Two bosons in a harmonic trap with a barrier, in one dimension

Two bosons (ħ = m = 1) move in the continuum on the whole line, in the potential v(x) = 0.5x² + exp(−(x − 1)²/0.25). They have the Gaussian repulsion w(r) = 2 exp(−r²). E is the lowest level, and E′ the second level.

Bounds, including those on v, orbital energies and Onsager's cost, are rounded outwards (lower ones down, upper ones up). Gaps come from the printed numbers.

Cutting the line at ±5 with Neumann conditions can only lower E, and v ≥ 12.500 outside. With one or two particles out there, their repulsion dropped and the rest bounded as below, the energy is at least 0.649 + 12.500 = 13.149 or 2 × 12.500 = 25.000. So a lower bound for |x| < 5 holds on the whole line, up to 13.149.

Inside the cuts, orbitals 1 to 4 have energies of at least 0.649, 1.794, 2.648, 3.599. Dropping w gives E ≥ 2 × 0.649 = 1.298.

Onsager: w is positive definite, so the two particles with countercharges 0.7 and 0.7 at −0.75 and 0.25 have energy ≥ 0, self-terms included. In place of their repulsion, v gains 0.7w(|x + 0.75|) + 0.7w(|x − 0.25|), at a cost of ½(2 + 0.7² + 0.7²)w(0) + 0.49w(1) ≤ 3.341. The new levels inside the cuts give E ≥ 2 × 2.275 − 3.341 = 1.209, worse than dropping w.

A preliminary trial state gives E ≤ 2.33. Bazley's inequality w ≥ P[P(w + c)⁻¹P]⁻¹P − c holds for any projection P and shift c > 0. If P keeps the orbital products with energy under the cutoff 2.33 + c, all others stay at or above 2.33, and a finite matrix gives the bound. For the orbitals (1,1) alone, ⟨w⟩ ≈ 1.217 would become 1/1.441 − 0.1 ≈ 0.594 at c = 0.1. The cutoff 2.43 keeps one state and gives 1.893. The final trial state's main configurations in the first eight orbitals have these uncertified weights.
orbitals | energy | in that matrix's lowest state | in the final trial state
(1,1) | 2 × 0.649 = 1.298 | 1.0000 | 0.8939
(1,3) | 0.649 + 2.648 = 3.297 | left out | 0.0593
(2,2) | 2 × 1.794 = 3.588 | left out | 0.0390
(1,4) | 0.649 + 3.599 = 4.248 | left out | 0.0019
(2,4) | 1.794 + 3.599 = 5.393 | left out | 0.0017
(1,2) | 0.649 + 1.794 = 2.443 | left out | 0.0016
(3,3) | 2 × 2.648 = 5.296 | left out | 0.0010
all others | – | under 0.0005 | 0.0016

Rayleigh–Ritz with walls at ±5 gives upper bounds, and gaps are relative to w's effect, 1.02.
c | cutoff | Neumann states | lower | upper | gap | time
0.1 | 2.43 | 1 | 1.89 | 2.52 | 62% | 30 ms
1 | 3.33 | 3 | 2.27 | 2.43 | 16% | 20 ms
3 | 5.33 | 8 | 2.317 | 2.330 | 1.3% | 30 ms
7 | 9.33 | 24 | 2.31999 | 2.32014 | 0.015% | 30 ms
15 | 17.33 | 79 | 2.3200241 | 2.3200288 | 0.00046% | 40 ms
So 2.3200241 ≤ E ≤ 2.3200288. The trial state has ⟨w⟩ ≈ 0.787 and largest natural occupations 1.908, 0.083, 0.008, under 0.001.

The same method encloses the other states.
state | bound without w (inside the cuts) | main orbitals and weight | lower | upper | minus E
second level | 2.443 | (1,2), 80% | 3.2737362 | 3.2737456 | [0.9537074, 0.9537215]
third level | 3.297 | (1,3), 64% | 3.8571203 | 3.8571225 | [1.5370915, 1.5370984]

Other repulsions give:
w | E | E′ − E
0.2 exp(−r²) | [1.42010, 1.42011] | [1.13191, 1.13193]
0.5 exp(−r²) | [1.59388, 1.59389] | [1.11034, 1.11037]
exp(−r²) | [1.86433, 1.86435] | [1.06577, 1.06580]
3 exp(−r²) | [2.65071, 2.65073] | [0.85604, 0.85607]